Consistent marginals for the spin-½ XX J₁–J₂ chain with a three-spin term

Each site n ∈ ℤ has a spin Sₙ of length ½ (ħ = 1), and

H = Σₙ [SˣₙSˣₙ₊₁ + SʸₙSʸₙ₊₁ + SˣₙSˣₙ₊₂ + SʸₙSʸₙ₊₂ + SˣₙSᶻₙ₊₁Sˣₙ₊₂ + SʸₙSᶻₙ₊₁Sʸₙ₊₂].

Bound the ground-state energy per site, e, by requiring a cluster's density matrix to look translation invariant.

Gaps and percentages come from the printed, rounded numbers.

On S₁S₂S₃, sharing each term equally among its copies gives

K = (1/2) (Sˣ₁Sˣ₂ + Sʸ₁Sʸ₂ + Sˣ₂Sˣ₃ + Sʸ₂Sʸ₃) + Sˣ₁Sˣ₃ + Sʸ₁Sʸ₃ + Sˣ₁Sᶻ₂Sˣ₃ + Sʸ₁Sᶻ₂Sʸ₃,

whose translates add up to H. The sectors of K begin at 0 for total Sᶻ = −3/2 (1 state), −0.25 for −½ (3), −0.75 for ½ (3) and 0 for 3/2 (1). So e ≥ −0.75 (bounds are verified and rounded outwards). Averaged over translations, the true state has the same reduced density matrix (marginal) on S₁S₂ and S₂S₃, and minimizing ⟨K⟩ under that condition raises the bound to −0.528. To see what matters, each row below requires one more operator to have the same mean on all its copies in the cluster. Each was picked for its gain and simplicity, from up to 13 tried at that step.

operator | copies' means in the previous optimal density matrix | e ≥ | part of the full gain so far
Sᶻₙ | 0.00, 0.50, 0.00 | −0.528 | 100%

The multipliers of these conditions add terms that cancel between translates. Rounded, they give the certificate

K′ = 0.5 (Sˣ₁Sˣ₂ + Sʸ₁Sʸ₂) + 0.5 (Sˣ₂Sˣ₃ + Sʸ₂Sʸ₃) + Sˣ₁Sˣ₃ + Sʸ₁Sʸ₃ + Sˣ₁Sᶻ₂Sˣ₃ + Sʸ₁Sᶻ₂Sʸ₃ − 0.22 Sᶻ₁ + 0.44 Sᶻ₂ − 0.22 Sᶻ₃.

On ↑↑↓, ↑↓↑, ↓↑↑ the matrix is [[0.22, 0.25, 0.75], [0.25, −0.44, 0.25], [0.75, 0.25, 0.22]]. The sectors of K′ begin at 0 for total Sᶻ = −3/2, −0.47 for −½, −0.53 for ½ and 0 for 3/2. So e ≥ −0.53. The last row's −0.528 uses the multipliers before rounding, in a separate certificate.

On S₁…S₄, equal shares give −0.5785, and equal marginals on S₁S₂S₃ and S₂S₃S₄ give −0.5.

operator | copies' means in the previous optimal density matrix | e ≥ | part of the full gain so far
Sᶻₙ | −0.19, 0.19, 0.19, −0.19 | −0.5337 | 57%
SˣₙSˣₙ₊₁ + SʸₙSʸₙ₊₁ | −0.20, 0.17, −0.20 | −0.5 | 100%

Rounded, the multipliers of these conditions give

K″ = 0.25 (Sˣ₁Sˣ₂ + Sʸ₁Sʸ₂) + 0.5 (Sˣ₂Sˣ₃ + Sʸ₂Sʸ₃) + 0.25 (Sˣ₃Sˣ₄ + Sʸ₃Sʸ₄) + 0.5 (Sˣ₁Sˣ₃ + Sʸ₁Sʸ₃) + 0.5 (Sˣ₂Sˣ₄ + Sʸ₂Sʸ₄) + 0.5 (Sˣ₁Sᶻ₂Sˣ₃ + Sʸ₁Sᶻ₂Sʸ₃) + 0.5 (Sˣ₂Sᶻ₃Sˣ₄ + Sʸ₂Sᶻ₃Sʸ₄) − 0.125 Sᶻ₁ + 0.125 Sᶻ₂ + 0.125 Sᶻ₃ − 0.125 Sᶻ₄.

On ↑↑↓↓, ↑↓↑↓, ↑↓↓↑, ↓↑↑↓, ↓↑↓↑, ↓↓↑↑ the matrix is [[0, 0.25, 0.125, 0.375, 0, 0], [0.25, 0, 0.125, 0.125, 0, 0], [0.125, 0.125, −0.25, 0, 0.125, 0.125], [0.375, 0.125, 0, 0.25, 0.125, 0.375], [0, 0, 0.125, 0.125, 0, 0.25], [0, 0, 0.125, 0.375, 0.25, 0]]. The lowest sectors of K″ begin at −0.229 for total Sᶻ = −1, −0.5 for 0 and −0.479 for 1. So e ≥ −0.5.

Matrix-product states of bond dimension χ give e ≤ −0.324 (χ = 2), −0.351 (χ = 4), −0.358 (χ = 8), −0.360 (χ = 16) and −0.361 (χ = 32). The best product state found has −0.2914, so the correlation energy is about 0.0696. The table's three lower bounds impose no condition, equal means for the terms of H, and equal marginals. The gap from the third to −0.361 is given relative to the correlation energy.

cluster | states | no condition | terms of H | marginals | gap | time
S₁S₂S₃ | 8 | −0.75 | −0.75 | −0.528 | 240% | 0.2 s
S₁…S₄ | 16 | −0.5785 | −0.560 | −0.5 | 200% | 0.02 s
S₁…S₅ | 32 | −0.448 | −0.419 | −0.404 | 62% | 0.03 s
S₁…S₆ | 64 | −0.451 | −0.411 | −0.398 | 53% | 0.04 s
S₁…S₇ | 128 | −0.446 | −0.399 | −0.383 | 32% | 0.1 s
S₁…S₈ | 256 | −0.426 | −0.389 | −0.378 | 24% | 1 s

Hence −0.378 ≤ e ≤ −0.361. The lower bound comes from the marginals on S₁…S₈, by a separate certificate that is not printed. On S₁…S₈, operators outside H close 39% of the gap left at −0.389.

uncertified mean | optimum on 3 spins | on 8 | trial state
SˣₙSˣₙ₊₁ + SʸₙSʸₙ₊₁ | −0.056 | −0.022 | −0.037
SˣₙSˣₙ₊₂ + SʸₙSʸₙ₊₂ | −0.315 | −0.310 | −0.277
SˣₙSᶻₙ₊₁Sˣₙ₊₂ + SʸₙSᶻₙ₊₁Sʸₙ₊₂ | −0.157 | −0.046 | −0.048
Sᶻₙ | 0.167 | 0.071 | 0.084

The optimum has entropy 0.94 bits on S₁S₂S₃ but 1.57 on S₁S₂, a drop that no translation-invariant state can have. On S₁…S₈ the drop is 0.40 bits.

With coefficient g on O = SˣₙSᶻₙ₊₁Sˣₙ₊₂ + SʸₙSᶻₙ₊₁Sʸₙ₊₂, equal marginals within S₁…S₇ and freshly optimized trial states with χ ≤ 16 give:

g | e ≥ | e ≤ | product state | gap | ⟨O⟩ at the optimum | in the trial state
0.25 | −0.362 | −0.340 | −0.282 | 38% | −0.005 | −0.003
0.5 | −0.365 | −0.342 | −0.284 | 40% | −0.017 | −0.022
1 | −0.383 | −0.360 | −0.2914 | 34% | −0.052 | −0.047
1.5 | −0.415 | −0.392 | −0.303 | 26% | −0.082 | −0.081
2 | −0.467 | −0.438 | −0.318 | 24% | −0.140 | −0.104